Two electrons in an elliptic quantum dot

Two electrons in a trap with frequencies 1 and 1.8 have the relative Hamiltonian H = p² + ¼[x² + 3.24y²] + λ/r on ℝ², in oscillator units, with λ = 14. E₁ ≤ E₂ ≤ … are its triplet levels that are odd in x and even in y.

Bounds, including ρ, are rounded outwards (lower ones down, upper ones up). Gaps come from the printed numbers.

At λ = 0, the levels (i + ½) + 1.8(j + ½), with i odd and j even, begin with 2.4 at (1, 0), 4.4 at (3, 0), 6 at (1, 2), 6.4 at (5, 0), 8 at (3, 2), 8.4 at (7, 0), 9.6 at (1, 4), 10 at (5, 2), 10.4 at (9, 0) and 11.6 at (3, 4). The tangent 14/r ≥ 21/3.15 − 7r²/3.15³ takes 0.89583 off each squared trap frequency, leaving modes 0.32275 and 1.53107. So E₁ ≥ 7.916 from 6.66667 + 1.5 × 0.32275 + 0.5 × 1.53107 and E₂ ≥ 8.561 from 6.66667 + 3.5 × 0.32275 + 0.5 × 1.53107.

Trial functions are rᵏ cos lθ exp(−0.325r²), with θ the angle from the x axis and |l| ≤ k ≤ D. H sends rᵏ to (l² − k²)rᵏ⁻² + λrᵏ⁻¹ + (1.3k + 1.3)rᵏ + (0.3875 − 0.56 cos²θ)rᵏ⁺², and between l = 1, 3 and 5, cos²θ has diagonal 3/4, 1/2, 1/2 and couplings 1/4 and 1/4.

Levels rise with λ, and if Eₙ₊₁ ≥ ρ, a state with mean η < ρ and variance σ² proves Eₙ ≥ η − σ²/(ρ − η). So start from E₁₀ ≥ 11.6, and raise λ while the Ritz value of E₉ (D = 28) stays under that.
λ | Ritz values just below η | η − σ²/(ρ − η) | from here on
2.75 | 9.06, 9.57, 10.72, 10.97 | 11.4942 − (5.7×10⁻¹⁰)/(11.6 − 11.4942) | E₉ ≥ 11.494
4 | 8.23, 9.52, 10.09, 11.18 | 11.4103 − (3.3×10⁻¹¹)/(11.494 − 11.4103) | E₈ ≥ 11.41
4.5 | 7.99, 8.44, 9.70, 10.29 | 11.3571 − (2.1×10⁻¹¹)/(11.41 − 11.3571) | E₇ ≥ 11.357
7 | 7.65, 8.97, 9.46, 10.57 | 11.2608 − (8.8×10⁻¹¹)/(11.357 − 11.2608) | E₆ ≥ 11.26
8.75 | 6.67, 8.34, 9.62, 10.13 | 11.1654 − (8.9×10⁻¹³)/(11.26 − 11.1654) | E₅ ≥ 11.165
11.5 | 7.68, 9.35, 10.59 | 11.1128 − (1.0×10⁻¹¹)/(11.165 − 11.1128) | E₄ ≥ 11.112
12.75 | 8.11, 9.78 | 11.0199 − (3.2×10⁻¹³)/(11.112 − 11.0199) | E₃ ≥ 11.019

At λ = 14, take ρ = 11.019. On the lowest two Ritz vectors, each negative eigenvalue μ of H − ρ against (H − ρ)² gives one of Lehmann's lower bounds ρ + 1/μ, from E₂ down. E₁'s gap is relative to its Coulomb shift 6.13.
D | functions | E₂ | E₁ | σ² for E₁ | gap | time
4 | 6 | [8.62, 11.46] | ≤ 8.749 | 1.1 | – | 7 ms
6 | 12 | [8.66, 10.47] | [7.40, 8.56] | 0.19 | 19% | 10 ms
8 | 20 | [9.83, 10.24] | [8.522, 8.533] | 0.021 | 0.18% | 20 ms
12 | 42 | [10.1950, 10.1999] | [8.530389, 8.530437] | 0.00012 | 0.00078% | 30 ms
16 | 72 | [10.199509, 10.199536] | [8.53042737, 8.53042753] | 3.8×10⁻⁷ | 2.6×10⁻⁶% | 40 ms
24 | 156 | [10.199534642, 10.199534643] | [8.530427508, 8.530427509] | 1.5×10⁻¹² | 1.6×10⁻⁸% | 0.11 s
For E₁ alone, ρ = 8.561 would have served too. E₁'s trial state has weights 0.7519, 0.2156, 0.0296, 0.0027, 0.0002 in l = 1, 3, 5, 7, 9, and under 0.0001 in each other l.